Temple and Schur bounds for Cr₄ as a square with coupled diagonals

All 4 sites are Cr³⁺ (s = 3/2). H = Σ J Sᵢ·Sⱼ over 6 bonds (model values, cm⁻¹):
J = 24 on 1–2
J = 20 on 1–4, 3–4
J = 18 on 2–3
J = 8 on 2–4
J = 6 on 1–3
Bound E(S), the lowest energy of total spin S, and find the ground state's spin.

Bounds are rounded outwards (lower ones down, upper ones up), and the terms of Schur's sum are rounded up. Errors and differences come from the printed numbers.

With S(…) summing spins, H is H₀ = 6 S₁·S₃ + 8 S₂·S₄ + 20 S(1,3)·S(2,4) plus V = 4 S₁·S₂ − 2 S₂·S₃. If S(1,3) and S(2,4) have spins a and b, H₀ has Kambe's levels ε = −7 a(a+1) − 6 b(b+1) + 10 S(S+1) − 52.5. Piece by piece,
  4 S₁·S₂ ≥ −4×(3/2)×(3/2 + 1) = −15
  −2 S₂·S₃ ≥ −2×(3/2)×(3/2) = −4.5
So V ≥ −15 − 4.5 = −19.5.

By Weyl, a sector's nth level is at least its nth ε − 19.5; ρ is this bound for n = 2. Its first Kambe state has ⟨H⟩ = η ≥ E, where each bond of V adds J × projection factors × the dot product of the groups it joins. V's squared elements w to other states follow from 6j symbols, and only nonzero ones are listed. Temple gives E ≥ η − Σw/(ρ − η) if η < ρ. The Schur complement gives E ≥ L if L < ρ and Σ w/(ε − 19.5 − L) ≤ η − L.

S = 0, 4 multiplets: (a, b) = (3, 3) at ε = −208.5, (2, 2) at −130.5, (1, 1) at −78.5, (0, 0) at −52.5.
  η = −208.5 + 4×(1/2)×(1/2)×(−12) − 2×(1/2)×(1/2)×(−12) = −214.5, and ρ = −150.
  To (2, 2) at −130.5: w = (4 + 2)²×63/80 = 28.35
  Temple: E ≥ −214.5 − 28.35/64.5 ≥ −214.940.
  Schur: L = −214.937 works, as 28.35/64.937 ≤ 0.43658 ≤ 0.437.

S = 1, 9 multiplets: (a, b) = (3, 3) at ε = −188.5, (3, 2) at −152.5, (2, 3) at −146.5, (2, 2) at −110.5, …
  η = −188.5 + 4×(1/2)×(1/2)×(−11) − 2×(1/2)×(1/2)×(−11) = −194, and ρ = −172.
  To (3, 2) at −152.5: w = (4 − 2)²×1/4 = 1
  To (2, 3) at −146.5: w = (4 + 2)²×1/4 = 9
  To (2, 2) at −110.5: w = (4 + 2)²×7/10 = 25.2
  Temple: E ≥ −194 − 35.2/22 ≥ −195.600.
  Schur: L = −194.747 works, as 1/22.747 + 9/28.747 + 25.2/64.747 ≤ 0.044 + 0.3131 + 0.3893 = 0.7464 ≤ 0.747.

Diagonalization certifies −214.85127 ≤ E(0) ≤ −214.85126. Errors from that upper end, relative to η − E ≈ −214.5 + 214.85126 = 0.35126, with Schur and Ritz keeping the lowest Kambe states exactly:
  Weyl: ≥ −228 (3743%)
  Temple: ≥ −214.940 (25%)
  1 state: ≥ −214.937 (24%), ≤ −214.5 (100%)
  2 states: ≥ −214.85169 (0.12%), ≤ −214.8485 (0.79%)
  3 states: ≥ −214.85127 (<0.01%), ≤ −214.85124 (<0.01%)
With the true second level, about −134.768, in place of ρ, Temple's formula would give −214.5 − 28.35/79.732 ≈ −214.8556, an error of 1.2%.

For other spins Weyl gives E(2) ≥ −168 from (3, 3), E(3) ≥ −108 from (3, 3), E(4) ≥ −28 from (3, 3), and no less for the rest. So S = 0 is lowest, by between −194.747 + 214.85126 = 20.10426 and −194 + 214.85127 = 20.85127 cm⁻¹.